First stop band for sound in a laminate of three layers

Longitudinal waves cross an infinite laminate of period 1, obeying −(p u′)′ = λ w u with λ = (2πν)². Its layers have thicknesses d = 0.4, 0.1 and 0.5, moduli p = 5, 1 and 5, and densities w = 1, 1.5 and 8. Bound the frequencies ν₁ and ν₂ at the edges of the first gap.

Bounds are rounded outwards (lower ones down, upper ones up). Percentages come from the printed numbers, and those after “at least” are rounded down.

The edges are the two lowest antiperiodic eigenvalues λⱼ = 1/xⱼ, and by Hadamard's theorem the period's transfer matrix has (2 + tr T)/4 = Π(1 − λxⱼ). A layer with r = d/p, m = wd and φ² = λrm multiplies (u, pu′) by [[cos φ, r sin φ/φ], [−λm sin φ/φ, cos φ]]. The running product T is a power series with exact rational coefficients, shown here cut short and rounded:

through layer | r | m | T₁₁ | T₁₂ | T₂₁ | T₂₂
1 | 0.08 | 0.4 | 1 − 0.016λ + 4.2667×10⁻⁵λ² | 0.08 − 0.00042667λ | −0.4λ + 0.0021333λ² | 1 − 0.016λ + 4.2667×10⁻⁵λ²
2 | 0.1 | 0.15 | 1 − 0.0635λ + 0.00048538λ² | 0.18 − 0.0028767λ | −0.55λ + 0.0079083λ² | 1 − 0.0355λ + 0.00026604λ²
3 | 0.1 | 4 | 1 − 0.3185λ + 0.024310λ² | 0.28 − 0.049093λ | −4.55λ + 0.638575λ² | 1 − 0.9555λ + 0.073539λ²

The full, unrounded product has
(2 + tr T)/4 ≈ 1 − 0.3185 λ + 0.02446223 λ² − 0.0007248586 λ³ + 1.140641×10⁻⁵ λ⁴ − 1.112064×10⁻⁷ λ⁵ + …

The xⱼ are the Green's operator's eigenvalues, all positive, and Newton's identities give its traces sₙ = Σ xⱼⁿ:
s₁ = Σr Σm/4 = 0.28×4.55/4 = 0.3185
s₂ ≈ 0.3185 s₁ − 0.02446223 × 2 ≈ 0.05251779
s₃ ≈ 0.3185 s₂ − 0.02446223 s₁ + 0.0007248586 × 3 ≈ 0.01111027
s₄ ≈ 0.3185 s₃ − 0.02446223 s₂ + 0.0007248586 s₁ − 1.140641×10⁻⁵ × 4 ≈ 0.002439161
s₅ ≈ 0.3185 s₄ − 0.02446223 s₃ + 0.0007248586 s₂ − 1.140641×10⁻⁵ s₁ + 1.112064×10⁻⁷ × 5 ≈ 0.0005400819

Since x₁ ≤ s₁, ν₁ ≥ 0.282 (Lyapunov, Krein). The ratio sₙ/sₙ₋₁ bounds x₁ from below, being a weighted mean of the xⱼ. Likewise the roots of (s₃ − xs₂)(s₅ − xs₄) = (s₄ − xs₃)² are Ritz values, and bound x₁ and x₂ from below. From these s₂ to s₅, x² − 0.271209x + 0.0109304 ≈ 0, so x₁ ≥ 0.22196 and x₂ ≥ 0.0492. Each leaves less of s₅ for the other: x₁⁵ + x₂⁵ ≤ s₅, with x₂ ≤ x₁, gives x₁ ≤ 0.22205 and x₂ ≤ 0.0670. The exact traces confirm all four. Without rounding, in terms of ν = 1/(2π√x), and ending at other traces, against a true gap of about 0.34364 (uncertified, from the roots of 2 + tr T):

last trace | ν₁ | ν₂ | share of the gap proved
1 | ≥ 0.282 | ≥ 0.398 | none
2 | [0.332, 0.392] | ≥ 0.398 | 1.75%
3 | [0.3369, 0.3461] | ≥ 0.463 | 34.0%
4 | [0.3376, 0.3388] | [0.530, 0.968] | 55.6%
5 | [0.337751, 0.337815] | [0.617, 0.718] | 81.2%
6 | [0.3377631, 0.3377661] | [0.663, 0.688] | 94.6%
7 | [0.3377637, 0.3377639] | [0.6777, 0.6826] | 98.9%
8 | [0.3377637, 0.3377638] | [0.68068, 0.68163] | 99.8%
9 | [0.3377637, 0.3377638] | [0.68126, 0.68145] | 99.96%

Nine traces take 32 ms and forbid 0.3377638 < ν < 0.68126, a band 67% as wide as its central frequency. By their upper bounds, the two edges supply at least 69% and 17% of s₁, and 98% and 1.4% of s₃. The travel time is Σ√(rm) ≈ 0.1789 + 0.1225 + 0.6325, so Bragg's condition gives ν ≈ 0.535, inside the gap.